A moment hierarchy for Cr₉Ni as a ring of 10

Sites 1…9 are Cr³⁺ (s = 3/2); site 10 is Ni²⁺ (s = 1). H = Σ J Sᵢ·Sⱼ over 10 bonds (model values, cm⁻¹):
J = 48 on 1–10, 9–10
J = 12 on 1–2, 2–3, 3–4, 4–5, 5–6, 6–7, 7–8, 8–9
It has 786,432 states and 2 site symmetries. Enclose its ground-state energy E₀.

Bounds, including those in the coupled state's steps, are rounded outwards (lower ones down, upper ones up). Gaps and percentages come from the printed bounds.

Luttinger–Tisza. As a matrix, J + diag(μ) ⪰ 0 for μ = 47.1 on {1,9}, 24 on {2…8} and 131.5 on {10}. Then H + ½Σ μSᵢ² is a sum of squares, and E₀ ≥ −½Σ μ s(s+1) = −½(2×47.1×3.75 + 7×24×3.75 + 131.5×2) ≥ −623.13. With s² instead, unentangled states have ⟨H⟩ ≥ −360.73.

Or split H into solvable pieces and their symmetry images, and add up the minima. S(A) sums the spins on the sites A:
  12 S₂·S(1,3) ≥ −12×(3/2)×(3 + 1) = −72; likewise S₈·S(7,9)
  12 S₄·S(3,5) ≥ −12×(3/2)×(3 + 1) = −72; likewise S₆·S(5,7)
  48 S₁₀·S(1,9) ≥ −48×1×(3 + 1) = −192
So E₀ ≥ −2×72 − 2×72 − 192 = −480. Luttinger–Tisza's optimum would make 48 S₁₀·S(1,9) ≈ −263, below its minimum.

From above, couple spins of sizes a and b to c (a ⊗ b → c), step by step. In a coupled state Sᵢ acts as gᵢS(A) (projection theorem), with g = 1 at first. Joining A to B adds the energy K times the product S(A)·S(B), where K = Σ J gᵢgⱼ over the bonds between them:
  Align S(1,9) to 3: g = 1/2.
  Align S(6,8) to 3: g = 1/2.
  S(1,9) with S₁₀, 3 ⊗ 1 → 2: product (6 − 12 − 2)/2 = −4, K = 2×48×(1/2) = 48, energy −192; g scales by (12 − 4)/6 = 4/3 and −1/3.
  S(1,9,10) with S₃, 2 ⊗ 3/2 → 7/2: product (15.75 − 6 − 3.75)/2 = 3, K = 0, energy 0; g scales by (6 + 3)/15.75 = 4/7 and 3/7.
  S(1,3,9,10) with S₂, 7/2 ⊗ 3/2 → 2: product (6 − 15.75 − 3.75)/2 = −6.75, K = 12×(8/21) + 12×(3/7) = 68/7, energy −459/7; g scales by (15.75 − 6.75)/6 = 3/2 and −1/2.
  S(1,2,3,9,10) with S₅, 2 ⊗ 3/2 → 7/2: product (15.75 − 6 − 3.75)/2 = 3, K = 0, energy 0; g scales by (6 + 3)/15.75 = 4/7 and 3/7.
  S(1,2,3,5,9,10) with S₄, 7/2 ⊗ 3/2 → 2: product (6 − 15.75 − 3.75)/2 = −6.75, K = 12×(18/49) + 12×(3/7) = 468/49, energy −3159/49; g scales by (15.75 − 6.75)/6 = 3/2 and −1/2.
  S(1…5,9,10) with S₇, 2 ⊗ 3/2 → 7/2: product (15.75 − 6 − 3.75)/2 = 3, K = 0, energy 0; g scales by (6 + 3)/15.75 = 4/7 and 3/7.
  S(1…5,7,9,10) with S(6,8), 7/2 ⊗ 3 → 1/2: product (0.75 − 15.75 − 12)/2 = −13.5, K = 12×(18/49)×(1/2) + 2×12×(3/7)×(1/2) + 12×(96/343)×(1/2) = 3096/343, energy < −121.85.
So E₀ ≤ −192 − 459/7 − 3159/49 − 121.85 < −443.89, with S = 1/2.

Matrix-product states of spin 1/2 keeping 10, 30 and 100 multiplets (1 s) certify E₀ ≤ −460.42, −460.60 and −460.60. From below, minimize ⟨H⟩ over moments that obey ⟨O†O⟩ ≥ 0 for O in a growing span of operators, and two commutator conditions that any ground state meets. Quadratics are Sᵢ·Sⱼ, Sᵢ×Sⱼ and the symmetric traceless tensors SᵢᵃSⱼᵇ (also with i = j). Gaps are relative to the best trial energy, −460.60:
  the identity and the 10 spins, which is Luttinger–Tisza with the best μ (25 moments, <0.1 s): E₀ ≥ −622.91, gap 35%
  + quadratics on the 10 bonds (153 moments, <0.1 s): E₀ ≥ −470.24, gap 2.1%
  + quadratics on 20 pairs within distance 2 (337 moments, 0.2 s): E₀ ≥ −466.04, gap 1.2%
  + quadratics on all 45 pairs (560 moments, 1 s): E₀ ≥ −463.42, gap 0.61%
  + ⟨[H, Sᵢ·Sⱼ×Sₖ]⟩ = 0 (560 moments, 1 s): E₀ ≥ −463.11, gap 0.54%
  + ⟨[O†, [H, O]]⟩ ≥ 0 (560 moments, 3 s): E₀ ≥ −462.62, gap 0.44%
  + Sᵢ(Sⱼ·Sₖ) and Sᵢ·Sⱼ×Sₖ on connected sites (1118 moments, 5 s): E₀ ≥ −461.10, gap 0.11%
So −46.110 ≤ E₀/10 ≤ −46.060. Entanglement gains at least −360.73 + 460.6 = 99.87 cm⁻¹, and the enclosure's width, 0.5, is 0.50% of that.

The quadratics gain 159.49 in reaching −463.42. That bound falls to −473.00 (6% of the gain lost) without Sᵢ·Sⱼ, falls to −540.41 (48% of the gain lost) without Sᵢ×Sⱼ and falls to −463.53 (under 1% of the gain lost) without the tensors.

Uncertified mean ⟨Sᵢ·Sⱼ⟩ in the last relaxation (trial state in brackets), for 19 of the 45 pairs:
  distance 1: −2.78 (−2.76) on 2 pairs like 1–2, −1.97 (−1.97) on 2 pairs like 1–10, −2.84 (−2.84) on 2 pairs like 2–3, −2.86 (−2.86) on 2 pairs like 3–4, −2.85 (−2.84) on 2 pairs like 4–5
  distance 2: 1.88 (1.88) on 2 pairs like 1–3, 2.10 (2.11) on 1–9
  distance 3: −1.72 (−1.74) on 2 pairs like 1–4
  distance 4: 1.56 (1.58) on 2 pairs like 1–5
  distance 5: −1.61 (−1.64) on 2 pairs like 1–6
The pieces' gap of 4.2% arises as the trial state's unrounded correlations give 12 S₂·S(1,3) ≈ −67.2 against −72, 12 S₄·S(3,5) ≈ −68.4 against −72 and 48 S₁₀·S(1,9) ≈ −189.4 against −192.

With ⟨H⟩ at most the trial energy, quadratics and commutators certify that in any ground state ⟨Sᵢ·Sⱼ⟩, averaged over the 2 pairs like 1–2, is in [−2.91, −2.62], below the unentangled limit −2.25. Likewise S(S+1) ≤ 1.6, so the total spin is 1/2. As no loop is frustrated, Lieb–Mattis agrees.